Using the spin of an open shell in a 2-RDM bound: 9 electrons in 7 orbitals of the ozonide ion with its O1–O2–O3 angle at 80°

The ozonide ion (O₃⁻, SMILES [O]O[O-], with its heavy atoms numbered from the left), with its O1–O2–O3 angle set to 80°. It lies in the yz plane. Bond lengths in Å: O1–O2, O2–O3 1.33. We keep 9 electrons in 7 localized ROHF/cc-pVDZ orbitals of the doublet, and freeze the other 16. Filled in the mean field: 1 = πx(O1–O2), 2 = πx(O2–O3), 3 = p(O1), 4 = p(O3). Half filled: 5 = πx*(O1–O2–O3). Empty: 6 = outer πx(O1–O2–O3), 7 = outer p(O1) − p(O3). Outer orbitals lie beyond the valence shells.

H = Σ h_pq E_pq + ½ Σ (pq|rs)(E_pq E_rs − δ_qr E_ps), where E_pq = a_p†a_q + b_p†b_q, and a and b annihilate up and down electrons. Our bounds are for this finite model, defined by these rounded integrals, with h_pq = h_qp, (pq|rs) = (qp|rs) = (rs|pq) and all others zero. Repulsion integrals under 10 were replaced by their mean field. All energies are in millihartree.
h11 = −3774, h22 = −3774, h33 = −3862, h44 = −3862, h55 = −3446, h66 = −2244, h77 = −2293, h12 = −31, h15 = −123, h16 = 314, h25 = −123, h26 = 314, h34 = 116, h37 = 401, h47 = −401, h56 = 188
(11|11) = 619, (11|22) = 346, (11|33) = 620, (11|44) = 315, (11|55) = 467, (11|66) = 438, (11|77) = 428, (22|22) = 619, (22|33) = 315, (22|44) = 620, (22|55) = 467, (22|66) = 438, (22|77) = 428, (33|33) = 797, (33|44) = 314, (33|55) = 413, (33|66) = 404, (33|77) = 499, (44|44) = 797, (44|55) = 413, (44|66) = 404, (44|77) = 499, (55|55) = 556, (55|66) = 473, (55|77) = 381, (66|66) = 441, (66|77) = 379, (77|77) = 474
(12|12) = 30, (13|13) = 30, (15|15) = 130, (16|16) = 57, (24|24) = 30, (25|25) = 130, (26|26) = 57, (37|37) = 88, (47|47) = 88, (56|56) = 76, (67|67) = 11
(11|15) = 97, (11|16) = −94, (11|25) = −70, (11|37) = −104, (11|56) = −14, (22|15) = −70, (22|25) = 97, (22|26) = −94, (22|47) = 104, (22|56) = −14, (33|12) = −33, (33|15) = 147, (33|16) = −103, (33|25) = −43, (33|26) = 10, (33|37) = −157, (33|56) = −45, (44|12) = −33, (44|15) = −43, (44|16) = 10, (44|25) = 147, (44|26) = −103, (44|47) = 157, (44|56) = −45, (55|12) = 41, (55|15) = −73, (55|16) = −65, (55|25) = −73, (55|26) = −65, (55|37) = −36, (55|47) = 36, (55|56) = 60, (66|12) = 18, (66|15) = −31, (66|16) = −43, (66|25) = −31, (66|26) = −43, (66|37) = −38, (66|47) = 38, (66|56) = 21, (77|12) = −28, (77|15) = 46, (77|16) = −38, (77|25) = 46, (77|26) = −38, (77|37) = −58, (77|47) = 58, (77|56) = −38
(12|15) = −47, (12|25) = −47, (12|37) = 13, (12|47) = −13, (12|56) = 38, (13|35) = 16, (13|67) = 11, (15|16) = −23, (15|25) = 24, (15|26) = 38, (15|37) = −49, (15|47) = −18, (15|56) = −61, (16|25) = 38, (16|37) = 47, (16|47) = 10, (16|56) = −10, (24|45) = 16, (24|67) = −11, (25|26) = −23, (25|37) = 18, (25|47) = 49, (25|56) = −61, (26|37) = −10, (26|47) = −47, (26|56) = −10, (37|56) = 22, (47|56) = −22

How cheaply can we narrow the window on the energy E of the lowest doublet, and how much comes from its spin alone? The variational 2-RDM (two-electron reduced density matrix) lower bound, or bootstrap, is a semidefinite program. Its unknowns are the one- and two-body moments (expectation values), and it minimizes ⟨H⟩ under conditions that the true state meets. The moments that it finds, the minimizer, need not be those of any state. They can be taken real, and averaged over spin rotations and the changes of orbitals' signs that leave H unchanged. For an open shell, averaging over rotations makes the program smaller but the bound weaker. We start with the sum rules ⟨N⟩ = 9, ⟨E_pq N⟩ = 9⟨E_pq⟩ and ⟨S²⟩ = ¾, and with ⟨O†O⟩ ≥ 0 for every O that removes two electrons (the P condition), adds two (Q) or moves one (G). Our plan from the start is to take the state with Sz = S in place of the average over rotations. In the first step we compare that with some cheap conditions, and then we set a target for the gap. At each later step we try further conditions, going on to larger ones, up to a limit, if none gains much. We shortlist them by their results, and from that list keep the cheapest that meets the target, or else the cheapest that gains at least two thirds as much as the best.

For orbital 1, say, α1 = a1†a1, β1 = b1†b1, α1′ = 1 − α1, n1 = E11, m1 = 2 − n1, q1 = n1 − 1, S1 is its spin, and s1 and d1 project on single and double occupation. A configuration lists the number of electrons in each orbital. The upper bound comes from a trial state, here the lowest doublet eigenvector, at −17987.952. Its main configurations, with their weights rounded down, are 2222100 98.4%, 2122110 0.20%, 1222110 0.20%, 2121201 0.15%, 1212201 0.15%, 1122210 0.10%. Numbers are computed in floating point unless they are called proved. Proved bounds are rounded outwards. Unproved energies and gains can be off by 1 in their last digit, as we round them so that they add up. Working uses the printed numbers, an expectation value given without working uses the unrounded moments, and a 0 may be a small number rounded.

Step 1. P, Q and G give −18000.396, which leaves a gap of 12.444. We show a few of the moments, rounded, in units of 10⁻⁴. We mostly pick ones that differ a lot from the trial state's, or that a test below depends on.
moment | meaning | trial state | minimizer
d6 | outer πx(O1–O2–O3) doubly occupied | 10 | 55
d7 | orbital 7 doubly occupied | 16 | 58
q5 | excess electrons in πx*(O1–O2–O3) | 63 | 1519
s5 | πx*(O1–O2–O3) singly occupied | 9932 | 8473
S1·S7 | spin correlation of πx(O1–O2) and orbital 7 | 0 | 15
S2·S7 | spin correlation of πx(O2–O3) and orbital 7 | 0 | 15
E43 | an electron from p(O1) to p(O3) | −24 | −657
Against the trial state, the minimizer changes the terms of H that move no electrons by +32.27. Among the others, it saves most on moving an electron from p(O1) to p(O3) (−14.68), then an electron from πx*(O1–O2–O3) to outer πx(O1–O2–O3) (−4.48).

In this step we search separately for inequalities that involve the total spin, and reserve up to two numbered tests for them, even if other kinds of test promise more. To find the other numbered tests, we scan thousands of simple inequalities and equations at the minimizer, and pick a few that it breaks, favouring short ones with a large estimated gain.

(1) Let T = S3 + S4 + S7, the spin of p(O1), p(O3) and orbital 7, and R = S − T. They must couple to spin ½, so T·S = ½(S² + T² − R²) is 0 if T² = 0, and otherwise has these ranges: T² = ¾, −¼ to ¾; T² = 2, −½ to 1; T² = 15/4, −¾ to 5/4. So T² − T·S ≥ 0.
⟨T·R⟩ = ⟨S1·S3 + S2·S3 + S3·S5 + S3·S6 + S1·S4 + S2·S4 + S4·S5 + S4·S6 + S1·S7 + S2·S7 + S5·S7 + S6·S7⟩ = 3 + 10 + 7 + 4 + 10 + 3 + 7 + 4 + 15 + 15 + 8 + (−3) = 83
With T·S = T² + T·R, ⟨T² − T·S⟩ = ⟨−T·R⟩ = −83, which is impossible. The trial state gives 0.

(2) While outer πx(O1–O2–O3) holds one electron, the other orbitals have spin 0 or 1, to make ½ in all. Then S6·S = ½(S² + S6² − (S − S6)²) is ¾ or −¼. So S6·S ≥ −¼ s6.
⟨S6·S⟩ = ⟨¾ s6 + S1·S6 + S2·S6 + S3·S6 + S4·S6 + S5·S6 + S6·S7⟩ = ¾(21) + (−7) + (−7) + 4 + 4 + (−52) + (−3) ≈ −45
⟨¼ s6 + S6·S⟩ = ¼(21) + (−45) ≈ −40, which is impossible. The trial state gives 44. Mixing in 40/84 ≈ 48% of the trial state would repair it, so alone it can close at most that much of the gap.

(3) The spin of orbital 7 can't pair fully with p(O1) and p(O3) at once. They have spin j ≤ 1, and its product with a spin ½ is at least −(j + 1)/2. So S7·(S3 + S4) ≥ −s7.
⟨s7 + S3·S7 + S4·S7⟩ = 28 + (−39) + (−39) = −50, which is impossible. The trial state gives 16.5. So alone it can close at most 50/66.5 ≈ 75% of the gap.

Erdahl's T1 condition is ⟨O†O + OO†⟩ ≥ 0 for any sum O of products of three annihilators. The three-body terms cancel. T2 is like T1, but for products of a creator followed by two annihilators. Braces limit O to some orbitals. Three sets in braces give the orbitals for each of O's three factors. We can ask that a few orbitals have a positive reduced density matrix, with only the electron numbers and spins that the other orbitals can complete. Its higher moments are new unknowns, shared with any other condition on those orbitals.
A condition's cost is its number of Lagrange multipliers: one for an equation or inequality, and r(r + 1)/2 for each spin block with r rows, which makes 3724 for P, Q and G. Its least eigenvalue is that of its matrix at the current minimizer, in the moments' units, with a row for each distinct product of operators. Its gain is the rise in the bound when we add it and solve again. A density matrix has a row for each allowed state. Higher moments are chosen to make the least eigenvalue as large as possible, even where kept conditions share them.
Instead of averaging over rotations, we can take the member |ψ⟩ of the multiplet with Sz = S. Its up and down moments are then separate unknowns, the sum rules say that N↑ − 5, N↓ − 4 and S₊ = Σ a_p†b_p annihilate it, and each block has one change in Sz instead of one spin.
To search for good orbitals for a type of condition, we estimate the gains of many choices, solve with up to three of the most promising, and list the best. Other candidates may just take the orbitals of a numbered test. In all we solve with 17 conditions, and list 10.
condition | cost | least eigenvalue | gain
(2) alone | 1 | – | 0.388
(3) alone | 1 | – | 0.666
(1) alone | 1 | – | 1.977
(1) for every choice of orbitals | 35 | – | 2.193
(3) for every choice of orbitals | 105 | – | 1.465
density matrix of {1,2,5,6} | 847 | −1.1 | 4.535
T1 on {6,7}{3,4,5}{1,2,3,4} | 991 | −33 | 4.577
T2 on {3,4,6,7} | 2380 | −38 | 2.918
T1 on {1,2,3,4,6,7} | 2695 | −31 | 3.923
P, Q and G for Sz = S | 10675 | – | 9.404
Taking Sz = S gains most in this table, but we put a low cap on the others' cost. Adding all of T1 instead would gain 6.194 at a cost of 6958. As planned, we take Sz = S from now on, and the gap falls to 3.040. We set a target of 0.4.

Step 2.
moment | meaning | trial state | minimizer
q5 | excess electrons in πx*(O1–O2–O3) | 63 | 527
m3n7 | holes in p(O1) times electrons in orbital 7 | 64 | 105
α3 − β3 | spin density of p(O1) | 0 | 225
α5 − β5 | spin density of πx*(O1–O2–O3) | 9877 | 9402
E43 | an electron from p(O1) to p(O3) | −24 | −234

(4) X = β3′ + β4′ − β7 takes integer values, so X(X − 1) ≥ 0.
⟨½X(X − 1)⟩ = ⟨β7 + β3′β4′ − β3′β7 − β4′β7⟩ = 53 + 6 − 41 − 41 = −23, which is impossible. The trial state gives 0.

(5) X = m3 + m4 − n7, or 4 less the electrons in p(O1), p(O3) and orbital 7, takes integer values, so X² ≥ X.
⟨X⟩ = ⟨m3 + m4 − n7⟩ = 281 + 281 − 107 = 455
⟨X²⟩ = ⟨α3′ + β3′ + α4′ + β4′ + α7 + β7 + 2 α3′β3′ + 2 α3′α4′ + 2 β3′α4′ + 2 α3′β4′ + 2 β3′β4′ − 2 α3′α7 − 2 β3′α7 − 2 α3′β7 − 2 β3′β7 + 2 α4′β4′ − 2 α4′α7 − 2 β4′α7 − 2 α4′β7 − 2 β4′β7 + 2 α7β7⟩ = 28 + 253 + 28 + 253 + 54 + 53 + 2(13) + 2(2) + 2(7) + 2(7) + 2(6) − 2(28) − 2(23) − 2(12) − 2(41) + 2(13) − 2(28) − 2(23) − 2(12) − 2(41) + 2(24) = 397
⟨½X(X − 1)⟩ = ½(397) − ½(455) = −29, which is impossible. The trial state gives 0.

Spin-resolved P, Q and G count only the part of O|ψ⟩ whose spin equals its Sz = M ≥ 0. With O′ = [S₊, O] and O″ = [S₊, O′], its squared norm is ⟨O†O⟩ − ⟨O′†O′⟩/(2M + 2) + ⟨O″†O″⟩/(2(2M + 2)(2M + 3)). The quadrupole sum rules say that all two-body operators of spin 2 have zero expectation in a doublet.
We solve with 12 conditions, and list 9.
condition | cost | least eigenvalue | gain
(4) for every choice of orbitals | 35 | – | 0.447
(5) for every choice of orbitals | 35 | – | 0.236
quadrupole sum rules | 231 | – | 0.590
T2 on {3,4,7} | 1422 | −8.0 | 0.118
spin-resolved P | 1456 | −8.2 | 0.029
spin-resolved Q | 1456 | −10 | 0.102
T2 on {1,2,5,6}†{3,4,7}{3,4,7} | 2508 | −21 | 0.980
T1 on {1,2,3,5,6} | 2660 | −14 | 0.630
spin-resolved G | 6076 | −11 | 0.511
We keep T2 on {1,2,5,6}†{3,4,7}{3,4,7}, and the gap falls to 2.060.

Step 3.
moment | meaning | trial state | minimizer
q5 | excess electrons in πx*(O1–O2–O3) | 63 | 230
m3n7 | holes in p(O1) times electrons in orbital 7 | 64 | 90
α3 − β3 | spin density of p(O1) | 0 | 75
α5 − β5 | spin density of πx*(O1–O2–O3) | 9877 | 9705
E43 | an electron from p(O1) to p(O3) | −24 | −85

(6) In a doublet, the spins of p(O1) and p(O3) are correlated equally along every axis, since 3 S3z S4z − S3·S4 has spin 2, which can't couple ½ to ½.
⟨3 S3z S4z − S3·S4⟩ = ⟨½ α3′α4′ − ½ β3′α4′ − ½ α3′β4′ + a3†b4†b3a4 + ½ β3′β4′⟩ = ½(3) − ½(7) − ½(7) + (−5) + ½(12) = −4.5, which is impossible.

(7) X = β3′ + β4′ + β6 − β7 takes integer values, so X(X − 1) ≥ 0.
⟨½X(X − 1)⟩ = ⟨β7 + β3′β4′ + β3′β6 − β3′β7 + β4′β6 − β4′β7 − β6β7⟩ = 53 + 12 + 8 − 35 + 8 − 35 − 16 = −5, which is impossible. The trial state gives 0.

T2′ extends T2 by letting each of its two squares add its own single annihilators, on any of the same orbitals, to O.
We solve with 20 conditions, and list 12. From a long list like this one we also drop some at random, but never the best of all.
condition | cost | least eigenvalue | gain
(7) alone | 1 | – | 0.025
quadrupole sum rules | 231 | – | 0.402
spin-resolved P | 1456 | −2.4 | 0.004
spin-resolved Q | 1456 | −6.4 | 0.091
T1 on {1,2,3,5,6} | 2660 | −8.5 | 0.160
spin-resolved G | 6076 | −7.6 | 0.255
T1 on {6,7}{1,2,3,6}{1,2,4,5,6} | 6872 | −8.2 | 0.254
T2′ on {1,2,5,6} | 9912 | −9.1 | 0.364
T2 on {1,2,3,4,5,6,7}†{5,6}{1,2,5,6} | 15540 | −7.7 | 0.371
T2′ on {2,3,4,6,7}†{3,7}{2,3,4,6,7} | 17010 | −4.7 | 0.109
all of T1 | 23016 | −11 | 0.681
T2 on {1,3,4,6,7}†{3,4,7}{1,2,3,4,6,7} | 41880 | −6.8 | 0.268
We keep all of T1, and the gap falls to 1.379.

Step 4. The unit is now 10⁻⁵.
moment | meaning | trial state | minimizer
q5 | excess electrons in πx*(O1–O2–O3) | 634 | 2182
s5 | πx*(O1–O2–O3) singly occupied | 99318 | 97782
α3 − β3 | spin density of p(O1) | 1 | 665
α5 − β5 | spin density of πx*(O1–O2–O3) | 98770 | 97188
E43 | an electron from p(O1) to p(O3) | −240 | −788
Against the trial state, the minimizer changes the terms of H that move no electrons by +3.69. Among the others, it saves most on moving an electron from p(O1) to p(O3) (−1.27), then a pair from p(O1) to orbital 7 (−0.96), then a pair from p(O3) to orbital 7 (−0.96).

(8) In a doublet, the spins of p(O3) and orbital 7 are correlated equally along every axis, since S4·S7 − 3 S4z S7z has spin 2, which can't couple ½ to ½.
⟨S4·S7 − 3 S4z S7z⟩ = ⟨½ α4′α7 − ½ β4′α7 − ½ α4′β7 − a4†b7†b4a7 + ½ β4′β7⟩ = ½(264) − ½(172) − ½(110) − 164 + ½(321) = −12.5, which is impossible.

(9) This tests the amplitude for moving a pair from p(O1) to p(O3) with the T2 operators u = b3†a4a7, v = b4†a3a7, w = b4†a4a7 and x = b4†a3a4, writing (u,v) for ⟨u†v + vu†⟩.
(u,u) = ⟨β3′α4α7 + β3α4′α7′⟩ = ⟨α4′ − β3′α4′ + β3′α7 − α4′α7⟩ = 265 − 73 + 172 − 264 = 100
(v,v) = ⟨α3β4′α7 + α3′β4α7′⟩ = ⟨α3′ − α3′β4′ − α3′α7 + β4′α7⟩ = 265 − 73 − 264 + 172 = 100
(w,w) = ⟨α4β4′α7 + α4′β4α7′⟩ = ⟨α4′ − α4′β4′ − α4′α7 + β4′α7⟩ = 265 − 116 − 264 + 172 = 57
(x,x) = ⟨α3α4β4′ + α3′α4′β4⟩ = ⟨β4′ + α3′α4′ − α3′β4′ − α4′β4′⟩ = 929 + 16 − 73 − 116 = 756
(u,v) = ⟨−a4†b4†b3a3⟩ = −102
(u,w) = ⟨b4†b3α4′ − b4†b3α7⟩ = −3 − (−15) = 12
(u,x) = ⟨a7†b4†b3a3⟩ = 45
(v,w) = ⟨−a4†a3 + a4†a3β4′ + a4†a3α7⟩ = −(−108) + 7 + (−108) = 7
(v,x) = ⟨−a7†a4α3′ + a7†a4β4′⟩ = −(−1) + 86 = 87
(w,x) = ⟨a7†a3α4′ − a7†a3β4′⟩ = 1 − 29 = −28
For O = 5u + 5v − 2w − x, (O,O) = 25(100) + 25(100) + 4(57) + 756 + 50(−102) − 20(12) − 10(45) − 20(7) − 10(87) + 4(−28) = −928, which is impossible. The trial state gives 39.

We solve with 7 conditions, and list 6.
condition | cost | least eigenvalue | gain
(9) with any coefficients | 10 | −18 | 0.021
density matrix of {3,4,7} | 218 | – | 0.119
quadrupole sum rules | 231 | – | 0.200
spin-resolved P | 1456 | −0.35 | 0.000
spin-resolved Q | 1456 | −41 | 0.036
spin-resolved G | 6076 | −38 | 0.160
We keep the quadrupole sum rules, and the gap falls to 1.179.

Step 5.
moment | meaning | trial state | minimizer
q5 | excess electrons in πx*(O1–O2–O3) | 634 | 2042
s5 | πx*(O1–O2–O3) singly occupied | 99318 | 97933
α3 − β3 | spin density of p(O1) | 1 | 597
α5 − β5 | spin density of πx*(O1–O2–O3) | 98770 | 97330
E43 | an electron from p(O1) to p(O3) | −240 | −756

(10) This tests the amplitude for moving a pair from p(O1) to p(O3) with the T2 operators u = b3†a4a7, v = b4†a3a7, w = b4†a4a7 and x = b3†a3a4.
(u,u) = ⟨β3′α4α7 + β3α4′α7′⟩ = ⟨α4′ − β3′α4′ + β3′α7 − α4′α7⟩ = 101
(v,v) = ⟨α3β4′α7 + α3′β4α7′⟩ = ⟨α3′ − α3′β4′ − α3′α7 + β4′α7⟩ = 101
(w,w) = ⟨α4β4′α7 + α4′β4α7′⟩ = ⟨α4′ − α4′β4′ − α4′α7 + β4′α7⟩ = 45
(x,x) = ⟨α3β3′α4 + α3′β3α4′⟩ = ⟨β3′ − α3′β3′ + α3′α4′ − β3′α4′⟩ = 726
(u,v) = ⟨−a4†b4†b3a3⟩ = −97
(u,w) = ⟨b4†b3α4′ − b4†b3α7⟩ = 18
(u,x) = ⟨−a7†a3β3′ + a7†a3α4′⟩ = 81
(v,w) = ⟨−a4†a3 + a4†a3β4′ + a4†a3α7⟩ = 5
(v,x) = ⟨−a7†b3†b4a4⟩ = 40
(w,x) = ⟨a7†b3†b4a3⟩ = −21
For O = 5u + 5v − 2w − x, (O,O) = 25(101) + 25(101) + 4(45) + 726 + 50(−97) − 20(18) − 10(81) − 20(5) − 10(40) + 4(−21) = −648, which is impossible. The trial state gives 62.

A triangle inequality says that the probabilities of an occupation pattern on three spin orbitals and of its opposite have a nonnegative sum.
We solve with 8 conditions, and list 7.
condition | cost | least eigenvalue | gain
(10) with any coefficients | 10 | −12 | 0.019
density matrix of {3,4,7} | 218 | – | 0.103
spin-resolved P | 1456 | −0.67 | 0.000
all triangle inequalities | 1456 | 1.4 | 0.000
spin-resolved Q | 1456 | −24 | 0.067
spin-resolved G | 6076 | −34 | 0.164
T1 on {1,2,3,4,5,6} | 8610 | 0 | 0.000
The last addition has raised the gain of spin-resolved Q from 0.036 to 0.067. We keep spin-resolved G, and the gap falls to 1.015.

Step 6.
moment | meaning | trial state | minimizer
q5 | excess electrons in πx*(O1–O2–O3) | 634 | 1998
s5 | πx*(O1–O2–O3) singly occupied | 99318 | 97969
α3 − β3 | spin density of p(O1) | 1 | 568
α5 − β5 | spin density of πx*(O1–O2–O3) | 98770 | 97380
E43 | an electron from p(O1) to p(O3) | −240 | −729

(11) This tests the amplitude for moving a pair from p(O1) to p(O3) with the T2 operators u = b3†a4a7, v = b4†a3a7, w = b3†a3a7 and x = b4†a3a4.
(u,u) = ⟨β3′α4α7 + β3α4′α7′⟩ = ⟨α4′ − β3′α4′ + β3′α7 − α4′α7⟩ = 100
(v,v) = ⟨α3β4′α7 + α3′β4α7′⟩ = ⟨α3′ − α3′β4′ − α3′α7 + β4′α7⟩ = 100
(w,w) = ⟨α3β3′α7 + α3′β3α7′⟩ = ⟨α3′ − α3′β3′ − α3′α7 + β3′α7⟩ = 47
(x,x) = ⟨α3α4β4′ + α3′α4′β4⟩ = ⟨β4′ + α3′α4′ − α3′β4′ − α4′β4′⟩ = 695
(u,v) = ⟨−a4†b4†b3a3⟩ = −96
(u,w) = ⟨−a4†a3 + a4†a3β3′ + a4†a3α7⟩ = 5
(u,x) = ⟨a7†b4†b3a3⟩ = 37
(v,w) = ⟨b4†b3α3′ − b4†b3α7⟩ = 18
(v,x) = ⟨−a7†a4α3′ + a7†a4β4′⟩ = 76
(w,x) = ⟨−a7†b4†b3a4⟩ = −18
For O = 7u + 7v − 3w − x, (O,O) = 49(100) + 49(100) + 9(47) + 695 + 98(−96) − 42(5) − 14(37) − 42(18) − 14(76) + 6(−18) = −1146, which is impossible. The trial state gives 165.

condition | cost | least eigenvalue | gain
T2 on {3,4}†{3,4}{4,7} | 462 | −14 | 0.028
spin-resolved Q | 1456 | −13 | 0.035
spin-resolved P | 1456 | 2.5 | 0.000
all triangle inequalities | 1456 | 1.9 | 0.000
T2 on {2,3,4,7} | 8432 | −14 | 0.033
T2 on {1,2,3,4,5,7}†{3,4,7}{1,2,3,4,7} | 35550 | −26 | 0.063
We keep T2 on {1,2,3,4,5,7}†{3,4,7}{1,2,3,4,7}, and the gap falls to 0.952.

We stop here, at our limit of six steps.

The bound falls short of the target. All three spin-resolved conditions and the quadrupole sum rules, in place of our additions, would leave 1.878. Leaving out each addition in turn would lose 0.105, 0.365, 0.138, 0.101 and 0.063. For comparison, P, Q and G for Sz = S would leave 1.487 with all of T1 at a cost of 23016, or 0.019 with all of T2′ at a cost of 276276.

For the conditions that we kept, the Lagrange multipliers write H as a constant plus terms with nonnegative expectation values (a sum-of-squares certificate, too long to print). Rounding them and the trial state, checking in exact arithmetic and rounding the result outwards proves −17988.904 ≤ E ≤ −17987.951.
Evaluating the certificate in the trial state shows where the remaining gap is, rounded so as to add up: 0.097 in Q, 0.028 in G, 0.244 in T2 on {1,2,5,6}†{3,4,7}{3,4,7}, 0.183 in all of T1, 0.281 in spin-resolved G and 0.119 in T2 on {1,2,3,4,5,7}†{3,4,7}{1,2,3,4,7}. The other conditions have under 0.001 each.